Completing the square for H₄³⁺ as a piece of the triangular lattice

Nuclei 1–4, each of charge 1, are fixed in the xy plane at (0,1), (1,0), (1,2) and (2,1), with x in units of 1 and y in units of √3. An electron in ℝ³, at distances r₁, …, r₄ from them, has H = −½Δ − 1/r₁ − 1/r₂ − 1/r₃ − 1/r₄ in atomic units. We bound its ground energy E from below by an inequality that holds point by point.

Bounds are rounded outwards (lower ones down, upper ones up), and the proved floor on W also leaves a small margin. Gaps, and the percentages of them closed, come from the printed numbers.

For any real vector field F, ‖∇ψ + Fψ‖² ≥ 0 shows that E is at least the infimum of W = V + ½div F − ½|F|², V being H's potential. With unit vectors uᵢ pointing away from the nuclei, div uᵢ = 2/rᵢ. So F = u₁ + u₂ + u₃ + u₄ cancels V exactly, but reaches |F| = 4 far away and proves only E ≥ −8.

The point group D₂h makes the sites within {1,4} and {2,3} equivalent. The distances are
site | to 1 | to 2 | to 3 | to 4
1 | 0 | 2 | 2 | 2
2 | 2 | 0 | 3.46 | 2

Keep those cusps but let F = Σ fᵢuᵢ weaken with tᵢ = rᵢ/(rᵢ + 2). Then V + ½div F = Σ [(fᵢ − Zᵢ)/rᵢ + ½uᵢ·∇fᵢ], Zᵢ being the charges. Tuning the coefficients, and then searching among round ones nearby, gives
f₁ = 1 − 2t₁ − 2t₁² + 2.5t₁(t₂+t₃),
f₂ = 1 − 1.5t₂ − 3.5t₂² + 2t₂(t₁+t₄) − t₂t₃,
and the others by symmetry. Far away every t is 1, so Σ fᵢ = 2×2 + 2×(−1) = 2 and W = −2. At some nearer points, in floating point, with W from the two rounded columns before it:
point | all tᵢ | all fᵢ | V + ½div F | ½F² | W
centroid | 0.33 0.46 0.46 0.33 | 0.88 −0.05 −0.05 0.88 | −2.155 | 0.000 | −2.155
midway 1–2 | 0.33 0.33 0.57 0.46 | 0.86 0.45 −0.27 0.69 | −1.980 | 0.152 | −2.132
2 beyond 1, seen from the centroid | 0.50 0.63 0.63 0.67 | 1.08 −0.28 −0.28 0.89 | −0.755 | 1.111 | −1.866
2 beyond 2, seen from the centroid | 0.66 0.50 0.73 0.66 | 0.84 0.33 −0.41 0.84 | −0.701 | 1.195 | −1.896
At a nucleus W stays finite, but can depend on the direction of approach: −2.18 ± 0.12 at 1 and −1.93 ± 0.03 at 2. The lowest value that a search finds is −2.369, at the distances 0.77, 2.0, 2.0, 1.9 from the nuclei. Points prove nothing between them, so interval arithmetic covers space, up to symmetry, with about 20000 boxes, and proves W ≥ −2.38 in all of them and beyond. Hence E ≥ −2.38.

W is concave in the coefficients, so tuning them is a convex problem. The proved floors below come from unrounded coefficients, tuned with a penalty on their size and a margin far away to spare boxes; the last column is the optimum without those, on sample points and uncertified. If ten million boxes give no proof, the penalty is raised, and the table counts only the last try. Gaps are measured from the top of −2.21183 ≤ E ≤ −2.21090, which 19 Sturmian shells give in 2.1 s.
terms in fᵢ | coefficients | E ≥ | gap/(−E) | boxes | time | optimum
tᵢ | 2 | −3.6 | 63% | 1000 | 0.6 s | −3.58
up to tᵢ² | 4 | −3.27 | 48% | 40000 | 0.4 s | −3.23
up to tᵢ⁴ | 8 | −2.55 | 15% | 100000 | 0.6 s | −2.53
up to tᵢ², tᵢtⱼ | 8 | −2.273 | 2.8% | 800000 | 3.7 s | −2.268
up to tᵢ³, tᵢtⱼ | 10 | −2.241 | 1.4% | 1000000 | 5.3 s | −2.240
up to tᵢ⁴, tᵢtⱼ, tᵢ²tⱼ, tᵢtⱼ² | 20 | −2.227 | 0.73% | 2000000 | 9.4 s | −2.225

From the optimum −3.23, two more powers of tᵢ close 69% of the gap, and the products tᵢtⱼ instead close 94%. Leaving out one product and its symmetric partners lowers the optimum −2.268 to −2.405 for t₁t₂ (2 apart), −2.331 for t₂t₃ (3.46 apart) and −2.284 for t₁t₄ (2 apart).